Weighted cluster bounds for the spinless t–V model on a two-dimensional net with 14-rings and five sites per cell at n = 1/2

Spinless fermions move on an infinite two-dimensional lattice with sites A, B, C, D and E in each cell. Each cell's bonds, with the far end's cell offset in brackets, are of four types:
  α: A–C, A–C(0,1)
  β: B–D, D–E
  γ: C–D
  δ: E–B(1,1)
Coordination numbers are 2 for A, B and E, and 3 for C and D.

  H = Σ_bonds [−t T_ij + V q_i q_j],

with T_ij = c†_i c_j + h.c. and q_i = n_i − ½. Here t = 1 and V = 1.5. There are n = 1/2 fermions per site, or 5/2 per cell, and e is the ground-state energy per site. How well do clusters of 2 to 14 sites bound e from below?

Bounds are rounded outwards (lower ones down, upper ones up), and a tiny safety margin can shift even round values. Unless stated otherwise, gaps and percentages come from the printed numbers.

Single bonds. First write H as a sum of two-site operators h.
  α, 2 per cell (1 = A, 2 = C): h = −T_12 + 1.5 q_1 q_2. With N = 0 to 2 fermions the lowest levels are 0.375, −1.375 and 0.375.
  β, 2 per cell (1 = B, 2 = D): the same h as α.
  γ, 1 per cell (1 = C, 2 = D): the same h as α.
  δ, 1 per cell (1 = E, 2 = B): the same h as α.
The minima add, so e ≥ [2 × (−1.375) + 2 × (−1.375) − 1.375 − 1.375]/5 = −1.6500.

Upper bounds come from trial states. Uncorrelated sites, filled at random, have energy 0. A Hartree–Fock state in a doubled cell (densities that differ by up to 0.57 on equivalent sites) gives e ≤ −0.8510. Separate strips holding 17/18 of the bonds, in matrix-product states of bond dimension 120, give e ≤ −0.8377. A gap is the distance from a lower bound to −0.8510, relative to the energy 0.8510 gained over the uncorrelated sites.

Anderson's clusters. Averaging a ground state over the lattice's symmetries keeps its energy and gives equivalent terms equal means. The equivalent sites are B ~ E. So if a cluster operator h has the same total coefficient, for each type of term, as one cell of H, then 5e = ⟨h⟩, which is at least the lowest level λ of h over all sectors of particle number. Particle–hole symmetry makes a chemical potential unnecessary. A cluster's means refer to the lowest state of h, or to a mixture if there are several. Several clusters (I, II, …) may share h, and then their λ add. In equal sharing, each of them counts once for every symmetric copy that it has per cell. The table gives the lower bound on e when each total is shared equally, and when the shares are optimized. Sites are named by position, so B10 is site B of cell (1,0).
row | sites | shape | bonds | largest sector | equal weights | optimized | gap | seconds
(a) | B00 C00 D00; A00 C00 D00; D00 E00 B11 | path; path; path | 1β 1γ; 1α 1γ; 1β 1δ | 3 | −1.2243 | −1.1870 | 39% | <0.1
(b) | D00 E00 B11; A00 C00 D00; A00 C00 C01 | path; path; path | 1β 1δ; 1α 1γ; 2α | 3 | −1.1449 | −1.1449 | 35% | <0.1
(c) | A00 B00 C00 D00; B00 D00 E00 B11; A00 C00 A01 C01 | path; path; path | 1α 1β 1γ; 2β 1δ; 3α | 6 | −1.2076 | −1.1029 | 30% | <0.1
(d) | C00 D00 E00 B11; A00 A01 C01 D01; B00 C00 D00 E00 | path; star; star | 1β 1γ 1δ; 2α 1γ; 2β 1γ | 6 | −1.0455 | −0.9791 | 15% | <0.1
(e) | A00 C00 D00 E00 B11; A00 C00 A01 C01 D01; A00 B00 C00 D00 E00 | path; tree; tree | 1α 1β 1γ 1δ; 3α 1γ; 1α 2β 1γ | 10 | −1.0672 | −0.9719 | 14% | 0.1
(f) | A00 C00 D00 E00 B11; A00 C00 A01 C01 D01; B00 C00 D00 E00 B11 | path; tree; tree | 1α 1β 1γ 1δ; 3α 1γ; 2β 1γ 1δ | 10 | −1.0660 | −0.9671 | 14% | 0.1
(g) | A00 A01 C01 D01 E01 B12; A00 B00 C00 D00 E00 C01 | tree; tree | 2α 1β 1γ 1δ; 2α 2β 1γ | 20 | −0.9887 | −0.9662 | 14% | 0.1
(h) | A00 A01 B01 C01 D01 E01 B12; A00 B00 C00 D00 E00 C01 D01 | tree; tree | 2α 2β 1γ 1δ; 2α 2β 2γ | 35 | −1.0662 | −0.9550 | 12% | 0.2
(i) | A00 A01 B01 C01 D01 E01 B12; A00 C00 A01 B01 C01 D01 E01 | tree; tree | 2α 2β 1γ 1δ; 3α 2β 1γ | 35 | −1.0341 | −0.9550 | 12% | 0.3
(j) | A00 C00 A01 B01 C01 D01 E01 B12 | tree | 3α 2β 1γ 1δ | 70 | −1.0349 | −0.9550 | 12% | 0.1
(k) | E00 A10 C10 A11 B11 C11 D11 E11 B22 | tree | 3α 2β 1γ 2δ | 126 | −0.9616 | −0.9202 | 8.1% | 0.1
(l) | A00 C00 D00 E00 A01 B01 C01 D01 E01 B12 | tree | 3α 3β 2γ 1δ | 252 | −1.0906 | −0.9550 | 12% | 0.5
(m) | E00 A10 C10 A11 B11 C11 D11 E11 C12 B22 | tree | 4α 2β 1γ 2δ | 252 | −0.9790 | −0.9171 | 7.8% | 0.2
(n) | E00 A10 B10 C10 D10 E10 A11 B11 C11 D11 E11 B22 | tree | 3α 4β 2γ 2δ | 924 | −0.9718 | −0.9201 | 8.1% | 0.9
(o) | D00 E00 A10 C10 A11 B11 C11 D11 E11 C12 B22 D22 | tree | 4α 4β 1γ 2δ | 924 | −0.9902 | −0.9020 | 6.0% | 0.8
(p) | E00 E01 A10 A11 B11 C11 D11 E11 B12 C12 D12 E12 B22 B23 | tree | 3α 4β 2γ 4δ | 3432 | −0.9474 | −0.9200 | 8.1% | 4
(q) | E00 A10 C10 A11 B11 C11 D11 E11 C12 B22 C22 D22 E22 B33 | tree | 4α 4β 2γ 3δ | 3432 | −0.9809 | −0.9053 | 6.4% | 5
With equal weights (c), (e), (f), (h), (i), (j), (l), (m), (n), (o) and (q) each lose to some smaller cluster. Optimized, (k) with 9 sites beats every equal-weight row.

Number the sites as listed, from 1. Row (a) has bonds β 13, γ 23 in I, α 12, γ 23 in II and β 12, δ 23 in III. Its optimized weights round to
  h on I = 0, so it is unused.
  h on II = −2 T_12 − T_23 + 3 q_1 q_2 + 1.5 q_2 q_3.
  h on III = −2 T_12 − T_23 + 3 q_1 q_2 + 1.5 q_2 q_3.
With 0, 1, 2, … fermions the lowest levels are about 0.000, 0.000, 0.000, 0.000 on I; 1.12, −2.967, −2.967, 1.12 on II; 1.12, −2.967, −2.967, 1.12 on III. The proved minima give e ≥ [−0.0001 − 2.9673 − 2.9673]/5 ≥ −1.1870.

Row (f) has bonds α 12, β 34, γ 23, δ 45 in I, α 12 14 34, γ 45 in II and β 13 34, γ 23, δ 45 in III. Its optimized weights round to
  h on I = 0, so it is unused.
  h on II = −0.13 T_12 − 0.9 T_14 − 0.97 T_34 − 0.68 T_45 − 0.17 q_1 q_2 + 1.86 q_1 q_4 + 1.31 q_3 q_4 + 0.63 q_4 q_5.
  h on III = −0.63 T_13 − 1.37 T_34 − 0.32 T_23 − T_45 + 0.57 q_1 q_3 + 2.43 q_3 q_4 + 0.87 q_2 q_3 + 1.5 q_4 q_5.
The levels are about 0.000, 0.000, 0.000, 0.000, 0.000, 0.000 on I; 0.91, −1.988, −1.985, −1.985, −1.988, 0.91 on II; 1.34, −2.24, −2.850, −2.850, −2.24, 1.34 on III. The proved minima give e ≥ [−0.0001 − 1.9879 − 2.8499]/5 ≥ −0.9676. A separate certificate, not shown, has less rounded coefficients, and its own minima over all particle numbers give −0.9671.

Row (g) has bonds α 13 23, β 45, γ 34, δ 56 in I and α 13 16, β 24 45, γ 34 in II. Its optimized weights round to
  h on I = −1.97(T_13 + T_23)/2 − 1.01 T_45 − 0.76 T_34 − T_56 + 3.03(q_1 q_3 + q_2 q_3)/2 + 1.88 q_4 q_5 + 0.99 q_3 q_4 + 1.5 q_5 q_6.
  h on II = −0.03 T_13 − 0.99(T_24 + T_45)/2 − 0.24 T_34 − 0.03 q_1 q_3 + 1.12(q_2 q_4 + q_4 q_5)/2 + 0.51 q_3 q_4.
The levels are about 1.85, −1.47, −3.898, −3.81, −3.898, −1.47, 1.85 on I; 0.40, −0.933, −0.933, −0.932, −0.933, −0.933, 0.40 on II. The proved minima give e ≥ [−3.8983 − 0.9331]/5 ≥ −0.9663. A separate certificate with less rounded coefficients gives −0.9662.

Row (k) has bonds α 23 26 46, β 57 78, γ 67, δ 15 89. In its certificate, h is the sum over rows of the coefficient times the average of the operators.
operators | equal share | mean at equal shares (uncertified) | optimized coefficient, rounded
T_ij on α bonds, total −2:
  T_23 | 1/3 | 0.93 | −0.12
  T_26 | 1/3 | 0.31 | −0.92
  T_46 | 1/3 | 0.78 | −0.96
q_i q_j on α bonds, total 3:
  q_2 q_3 | 1/3 | −0.23 | −0.17
  q_2 q_6 | 1/3 | −0.06 | 1.8
  q_4 q_6 | 1/3 | −0.18 | 1.37
The terms that leave no choice add −2(T_57 + T_78)/2 − T_67 − (T_15 + T_89)/2 + 3(q_5 q_7 + q_7 q_8)/2 + 1.5 q_6 q_7 + 1.5(q_1 q_5 + q_8 q_9)/2.
The levels are about 2.25, −1.69, −3.64, −4.600, −4.601, −4.601, −4.600, −3.64, −1.69, 2.25. The proved minimum gives e ≥ −4.6007/5 ≥ −0.9202. Equal weights let ⟨T_23⟩ exceed ⟨T_26⟩ by 0.62, and the optimum brings both to about 0.63.

Reweighting (k) gains 0.0414, or 37% of its gap at equal weights. By the unrounded bounds of separate runs, reweighting only T_ij gives 89% of that gain and only q_i q_j gives 89%.

The gap 0.0692 of (k) splits among the terms of H by the difference of their uncertified means:
term | coefficient per site | mean in the bound | in the best trial state | part of the gap
T_ij on α bonds | −0.4 | 0.63394 | 0.52809 | 0.0423
T_ij on β bonds | −0.4 | 0.59326 | 0.50538 | 0.0352
T_ij on γ bonds | −0.2 | 0.30005 | 0.37785 | −0.0156
T_ij on δ bonds | −0.2 | 0.67121 | 0.66434 | 0.0014
q_i q_j on α bonds | 0.6 | −0.14816 | −0.13651 | 0.0070
q_i q_j on β bonds | 0.6 | −0.13347 | −0.11870 | 0.0089
q_i q_j on γ bonds | 0.3 | −0.06539 | −0.09286 | −0.0082
q_i q_j on δ bonds | 0.3 | −0.15465 | −0.16066 | −0.0018

Result: −0.9020 ≤ e ≤ −0.8510, a gap of 6.0%. The lower bound comes from row (o), by a separate certificate that is not shown.